Overlapping pair projectors on a graph of six sites and eight bonds

Each site has d states, and Pᵢⱼ projects two sites on the pair state (i,j) = Σₖ|kk⟩/√d. Enclose the lowest eigenvalue E₀ of
  (a) H = −4P₁₂ − 3P₁₃ − 4P₂₄ − P₂₅ − 4P₃₅ − P₃₆ − 3P₄₆ − 4P₅₆, with d = 3
  (b) H = −2P₁₂ − 2P₁₃ − 2P₂₄ − 2P₂₅ − 2P₃₅ − P₃₆ − 2P₄₆ − 2P₅₆, with d = 3
  (c) H = −3P₁₂ − 2P₁₃ − 3P₂₄ − 3P₂₅ − 3P₃₅ − 2P₃₆ − 2P₄₆ − 3P₅₆, with d = 5

Bounds, including intermediate ones, are rounded outwards (lower ones down, upper ones up). Percentages come from the rounded numbers as printed.

(a) Giving each term its own lowest eigenvalue, E₀ ≥ −24. Two projectors that share a site obey PP′P = P/d², so their ranges overlap by 1/d. Divide each bond's coupling into weights w for its two ends. Around one site, Σ wP is then at most the top eigenvalue of the Gram matrix with diagonal w and other entries √(ww′)/d. That matrix is diagonal plus rank one, so a number λ, no less than any w, is at least that eigenvalue if Σ w/(dλ − (d − 1)w) ≤ 1. Split −H into the left sides of
  4P₁₂ + 4P₂₄ + P₂₅ ≤ 5.53, as 4/8.59 + 4/8.59 + 1/14.59 ≤ 0.9999
  3P₁₃ + 3P₃₅ + (1/2)P₃₆ ≤ 4.1, as 3/6.3 + 3/6.3 + 0.5/11.3 ≤ 0.9967
  P₃₅ + P₅₆ ≤ 4/3, as 1/2 + 1/2 = 1
  (1/2)P₃₆ + 3P₄₆ + 3P₅₆ ≤ 4.1, as 0.5/11.3 + 3/6.3 + 3/6.3 ≤ 0.9967
So E₀ ≥ −4519/300 ≥ −15.0634.

For an upper bound, take 2a + 2b + c with a = (1,2)(3,5)(4,6), b = (1,3)(2,4)(5,6), c = (1,2)(3,4)(5,6). Two such products, drawn together, form loops, and overlap by d^(loops − pairs). Pᵢⱼ multiplies that by 1 if i and j are an odd number of steps apart on a loop, by 1/d if an even number, and by 1/d² if on different loops. So
  ⟨a|H|a⟩ = −(11 + 13/9) = −112/9
  ⟨a|b⟩ = 1/9, ⟨a|H|b⟩ = −(1/9)(23 + 1/3) = −70/27
  ⟨a|c⟩ = 1/3, ⟨a|H|c⟩ = −(1/3)(15 + 1/3 + 8/9) = −146/27
  ⟨b|H|b⟩ = −(11 + 13/9) = −112/9
  ⟨b|c⟩ = 1/3, ⟨b|H|c⟩ = −(1/3)(15 + 9/9) = −16/3
  ⟨c|H|c⟩ = −(8 + 16/9) = −88/9
and ⟨H⟩ = [4·(−112/9) + 8·(−70/27) + 4·(−146/27) + 4·(−112/9) + 4·(−16/3) − 88/9]/[4 + 8·(1/9) + 4·(1/3) + 4 + 4·(1/3) + 1] = −4672/339 ≤ −13.7817.

Hence −15.0634 ≤ E₀ ≤ −13.7817, a gap of 12% of the trial energy's depth below the spectrum's mean (at −8/3). Numerically (uncertified) E₀ ≈ −14.2779, so the lower bound has 61% of the slack.

(b) Term by term, E₀ ≥ −15. Split −H into the left sides of
  2P₁₂ + 2P₂₄ + 2P₂₅ ≤ 10/3, as 2/6 + 2/6 + 2/6 = 1
  2P₁₃ + 2P₃₅ + (1/2)P₃₆ ≤ 2.77, as 2/4.31 + 2/4.31 + 0.5/7.31 ≤ 0.9965
  (1/2)P₃₆ + 2P₄₆ + 2P₅₆ ≤ 2.77, as 0.5/7.31 + 2/4.31 + 2/4.31 ≤ 0.9965
So E₀ ≥ −1331/150 ≥ −8.8734.

For an upper bound, take a + b + c with a = (1,2)(3,5)(4,6), b = (1,3)(2,5)(4,6), c = (1,3)(2,4)(5,6). So
  ⟨a|H|a⟩ = −(6 + 9/9) = −7
  ⟨a|b⟩ = 1/3, ⟨a|H|b⟩ = −(1/3)(10 + 5/9) = −95/27
  ⟨a|c⟩ = 1/9, ⟨a|H|c⟩ = −(1/9)(14 + 1/3) = −43/27
  ⟨b|H|b⟩ = −(6 + 9/9) = −7
  ⟨b|c⟩ = 1/3, ⟨b|H|c⟩ = −(1/3)(10 + 5/9) = −95/27
  ⟨c|H|c⟩ = −(6 + 9/9) = −7
and ⟨H⟩ = [−7 + 2·(−95/27) + 2·(−43/27) − 7 + 2·(−95/27) − 7]/[1 + 2·(1/3) + 2·(1/9) + 1 + 2·(1/3) + 1] = −1033/123 ≤ −8.3983.

Hence −8.8734 ≤ E₀ ≤ −8.3983, a gap of 7.1% of the trial energy's depth below the spectrum's mean (at −5/3). Numerically E₀ ≈ −8.5696, so the lower bound has 64% of the slack.

(c) Term by term, E₀ ≥ −21. Split −H into the left sides of
  3P₁₂ + 3P₂₄ + (5/2)P₂₅ ≤ 4, as 3/8 + 3/8 + 2.5/10 = 1
  2P₁₃ + 2P₃₅ + P₃₆ ≤ 2.51, as 2/4.55 + 2/4.55 + 1/8.55 ≤ 0.9961
  (1/2)P₂₅ + P₃₅ + P₅₆ ≤ 1.26, as 0.5/4.3 + 1/2.3 + 1/2.3 ≤ 0.9859
  P₃₆ + 2P₄₆ + 2P₅₆ ≤ 2.51, as 1/8.55 + 2/4.55 + 2/4.55 ≤ 0.9961
So E₀ ≥ −10.28.

For an upper bound, take a + b + c with a = (1,2)(3,5)(4,6), b = (1,3)(2,5)(4,6), c = (1,3)(2,4)(5,6). So
  ⟨a|H|a⟩ = −(8 + 13/25) = −213/25
  ⟨a|b⟩ = 1/5, ⟨a|H|b⟩ = −(1/5)(13 + 8/25) = −333/125
  ⟨a|c⟩ = 1/25, ⟨a|H|c⟩ = −(1/25)(19 + 2/5) = −97/125
  ⟨b|H|b⟩ = −(7 + 14/25) = −189/25
  ⟨b|c⟩ = 1/5, ⟨b|H|c⟩ = −(1/5)(13 + 8/25) = −333/125
  ⟨c|H|c⟩ = −(8 + 13/25) = −213/25
and ⟨H⟩ = [−213/25 + 2·(−333/125) + 2·(−97/125) − 189/25 + 2·(−333/125) − 213/25]/[1 + 2·(1/5) + 2·(1/25) + 1 + 2·(1/5) + 1] = −4601/485 ≤ −9.4865.

Hence −10.28 ≤ E₀ ≤ −9.4865, a gap of 9.2% of the trial energy's depth below the spectrum's mean (at −21/25).